A donor in a square quantum well in a strong magnetic field

A unit charge sits at the origin, and the electron is kept to −0.5 < z < 1.5 by hard walls, with no image forces. In effective atomic units the nonrelativistic electron has H = ½(p + A)² − 500 − 1/r, with A = 500(−y, x, 0), so B = 1000, and the lowest Landau level is at 0. In the 3D continuum, enclose E, the second level with L_z = −1.

Bounds, including those on constants and percentages, are rounded outwards (lower ones down, upper ones up), as are the least and greatest depths. Gaps and percentages come from the printed numbers.

Binding is measured from the empty well's second level, ½π² ≈ 4.934802.

The Landau level n costs 1000n. Let Vₙ(z) be the attraction's element between levels 0 and n. A unit charge at the origin has V₀ = √500·[(1 − 2ζ²)g + 2ζ]/2, with ζ = √500·|z| and g = √π exp(ζ²) erfc ζ. That peaks at ½√(500π) ≤ 19.9, where (Vₙ/V₀)² = 1/8, 3/64 and 25/1024 for n = 1, 2, 3, and falls as 1/|z| − 0.002/|z|³. On n ≥ 1, a computed matrix norm gives 1/r ≤ 0.73n√B, so the attraction and E use at most 0.73/√1000 + 4.9349/1000 ≤ 0.029 of those levels' cost. Completing the square on them puts E between the second levels of the 1D wells V₀ and
  W = V₀ + Y/0.971,  Y = Σ Vₙχₙ over all n ≥ 1.
Freezing z gives χₙ = Vₙ/(1000n), and Schur's test allows the smoothed χₙ = (1000n + ½p_z²)⁻¹Vₙ, taken on the whole line. The table's Y is summed from unrounded Vₙ.
z | axial attraction | V₀ | V₁ | V₂ | frozen Y | smoothed Y
0 | ∞ | 19.8 | 7.01 | 4.3 | 0.066 | 0.048
0.015 | 66.7 | 18.4 | 5.74 | 3.1 | 0.040 | 0.034
0.03 | 33.3 | 16.1 | 4.01 | 1.8 | 0.018 | 0.018
0.06 | 16.7 | 12.0 | 1.87 | 0.58 | 0.0037 | 0.0045
0.12 | 8.33 | 7.43 | 0.509 | 0.078 | 2.6e-4 | 3.4e-4
0.3 | 3.33 | 3.26 | 0.0477 | 0.0017 | 2.3e-6 | 2.4e-6
1.2 | 0.833 | 0.832 | 8.13e-4 | 2.1e-6 | 6.6e-10 | 6.6e-10

The nodes of u″ = −q²u, q² = 2(depth + ε), count the levels below ε. Take ε = 1.23 with the frozen W's greatest depth in each step, and ε = 2.01 with V₀'s least. Start from u(−0.5) = 0, and carry q and u′/u unrounded.
z | greatest | q | final u′/u | least | q | final u′/u
−0.5 to −0.24 | 4.05 | 3.25 | 2.88 | 1.98 | 2.82 | 3.13
−0.24 to −0.15 | 6.18 | 3.85 | 1.18 | 4.02 | 3.47 | 1.55
−0.15 to −0.1 | 8.57 | 4.43 | 0.170 | 6.15 | 4.04 | 0.674
−0.1 to −0.06 | 12.1 | 5.16 | −0.906 | 8.54 | 4.59 | −0.175
−0.06 to −0.03 | 16.1 | 5.89 | −2.01 | 11.9 | 5.27 | −1.02
−0.03 to 0 | 19.9 | 6.50 | −3.51 | 16 | 6.00 | −2.18
0 to 0.04 | 19.9 | 6.50 | −6.12 | 14.5 | 5.75 | −3.87
0.04 to 0.09 | 14.6 | 5.63 | −11.3 | 9.23 | 4.74 | −6.25
0.09 to 0.3 | 9.27 | 4.58 | 7.04 (after a node) | 3.26 | 3.25 | 15.8 (after a node)
0.3 to 0.46 | 3.28 | 3.00 | 2.46 | 2.14 | 2.88 | 3.86
0.46 to 0.59 | 2.16 | 2.60 | 1.16 | 1.68 | 2.72 | 1.88
0.59 to 0.71 | 1.69 | 2.42 | 0.385 | 1.39 | 2.61 | 0.837
0.71 to 0.9 | 1.41 | 2.30 | −0.638 | 1.1 | 2.49 | −0.377
0.9 to 1 | 1.11 | 2.16 | −1.19 | 0.995 | 2.45 | −1.03
1 to 1.5 | 0.999 | 2.11 | −1240 | 0.666 | 2.31 | 479 (after a node)
With 1 and 2 nodes, 1.23 ≤ E ≤ 2.01.

With fine steps, and χ₁ to χ_N smoothed and used in the trial f(z)(|0⟩ + Σχₙ|n⟩):
N | lower | upper | gap/binding | seconds
0 | 1.6100 | 1.6112 | 0.036% | 0.2
1 | 1.61013 | 1.61048 | 0.011% | 0.2
3 | 1.61014 | 1.61036 | 0.0066% | 0.2
10 | 1.61015 | 1.61034 | 0.0057% | 0.2
40 | 1.61015 | 1.61034 | 0.0057% | 0.2
Relative gaps use the electron's binding energy at the best upper bound, 3.324462. The adiabatic approximation, which keeps V₀ alone, has its level between 1.61099 and 1.61114. So the fine steps account for a gap of at most 0.0046%, and that approximation misses between 0.019% and 0.030% of the binding.

The adiabatic state has ⟨V₀⟩ ≈ 2.26, ⟨z⟩ ≈ 0.71 and √⟨z²⟩ ≈ 0.809 (uncertified), and rms distance from the axis √(4/1000) ≈ 0.0632.

Varying L_z:
L_z | lower | upper
0 | 1.37842 | 1.37874
−1 | 1.61015 | 1.61034
−2 | 1.75935 | 1.75951
−3 | 1.87325 | 1.87340
−4 | 1.96663 | 1.96677
−5 | 2.04624 | 2.04637